Band bottom of a hexagonal array of quantum dots with space group P6₃/mmc

A particle in the infinite continuum has H = −∇²/(4π²) + V. The cell is spanned by two unit vectors 120° apart and a perpendicular one of length 1.6. With centres in fractional coordinates, V = −2.5 in balls of radius 0.29 centred at (1/3, 2/3, 1/4) and (2/3, 1/3, 3/4); and V = 0 elsewhere. Bound its least energy E₀.

Bounds are rounded outwards (lower ones down, upper ones up), and each term in a sum's upper bound is rounded up. Percentage widths come from the printed numbers.

The balls fill f = 2×(4π/3)×0.29³/(1.6×√3/2) ≈ 0.147456 of the cell. So ⟨V⟩ ≈ −0.36864, its variance is σ² ≈ 0.7857, and −2.5 ≤ E₀ ≤ −0.368. Wave vectors are listed in the reciprocal basis, so exp(2πi G·r) is periodic for integers G = (h, j, l), and |G|² = (4/3)[h² + hj + j² + (75/256)l²]. The ground state is periodic, and every wave but the constant has kinetic energy t = |G|² ≥ 0.390625. Temple's bound fails, since 0.390625 − 2.5 doesn't exceed ⟨V⟩. Capping all those t at 0.390625 lowers H to 0.390625 + V minus 0.390625 times the projector on the constant. So E is a lower bound if 0.390625 + V − E is positive, with harmonic mean at least 0.390625. At E = −2.176 that mean is 1/(0.147456/0.066625 + 0.852544/2.566625) ≈ 0.3929.

The Fourier coefficients are V(G) = V f F S, where F = 3(sin x − x cos x)/x³ at x = 2π|G| × radius, and S is the mean of exp(−2πi G·r) over the centres. Let w sum |V(G)|² over a set of equivalent G, so that by Parseval the w total σ². Among the first shells, it vanishes for (0, 0, 1), (0, 0, 3) and (1, 1, 1). Off the constant, H ≥ t − 2.5, so by the Schur complement any E below −2.109375 with Σ w/(t − 2.5 − E) ≤ ⟨V⟩ − E is a lower bound. Try E = −2.11, with F and w calculated from unrounded values:

G | count | t | x | F | S | w | w/(t − 0.39) ≤
(1, 0, 0) | 6 | 4/3 | 2.10 | 0.622 | −0.5 | 0.07882 | 0.0836
(0, 0, 2) | 2 | 1.5625 | 2.28 | 0.569 | −1 | 0.08788 | 0.0750
(1, 0, 1) | 12 | 331/192 | 2.39 | 0.533 | −0.866 | 0.34745 | 0.2605
(1, 0, 2) | 12 | 139/48 | 3.10 | 0.316 | 0.5 | 0.04068 | 0.0163
(1, 1, 0) | 6 | 4 | 3.64 | 0.168 | 1 | 0.0230 | 0.0064

The remaining 0.208, or 26% of σ², has t ≥ 931/192 and adds at most 0.0467. The total, 0.4885, is under ⟨V⟩ − E ≥ 1.7413, so E₀ ≥ −2.11, which beats −2.176.

In real space, cut out a ball of radius 0.493 around each dot, with a free (Neumann) wall, which can only lower the energy. These don't overlap, and H ≥ 0 between them. At E = −1.09 the radial solution sin(qr)/r has q ≈ 7.4609, no node, and u′/u ≈ −8.47 at r = 0.29. The outer solution, with decay rate 6.560 and no slope at the wall, has the lower value −8.48 there. Joined, they make a positive u with Hu ≥ Eu, so E₀ ≥ −1.09, which is better than −2.11.

Now keep all waves below t = Λ, and write [g] for a function's matrix in them. Schur's bound subtracts ([V²] − [V]²)/(Λ − 2.5 − E) from [V]. Capping the kinetic energy at Λ replaces [V] by [1/(Λ + V − E)]⁻¹ − Λ + E, since a positive g is at least [1/g]⁻¹. Either way, E is a lower bound if t plus that matrix has no eigenvalue below E.

waves | Λ | Ritz (upper) | Schur | capped | width/(⟨V⟩ − E₀) | time
1 | 0.391 | −0.36 | −2.49 | −2.18 | 273% | 6 ms
23 | 2.90 | −0.89 | −1.43 | −1.18 | 43% | 7 ms
43 | 4.39 | −0.98 | −1.19 | −1.11 | 19% | 9 ms
135 | 8.85 | −1.023 | −1.067 | −1.061 | 5.7% | 30 ms
391 | 52/3 | −1.034 | −1.048 | −1.047 | 1.9% | 0.2 s
989 | 31.1 | −1.0365 | −1.0415 | −1.0413 | 0.72% | 2.4 s

So −1.0413 ≤ E₀ ≤ −1.0365. The table's percentages take ⟨V⟩ − E₀ as 0.66786. From 135 waves on, the width falls about as Λ^−1.6. The Ritz state has kinetic energy 0.77, and 72% of its weight in the balls, which fill 15%.

Second-order perturbation theory has Σw/t ≈ 0.0591 + 0.0562 + 0.2015 + 0.0140 + 0.0058, plus at most 0.0429. Its energy, in [−0.749, −0.705], is provably too high.

At other strengths:

V scaled by | ⟨V⟩ | capped, one wave | E₀ from 391 waves
−1 | 0.369 | 0.050 | [0.1844, 0.1876]
0.25 | −0.092 | −0.341 | [−0.1196, −0.1190]
1 | −0.369 | −2.176 | [−1.047, −1.034]
4 | −1.475 | −9.669 | [−7.917, −7.840]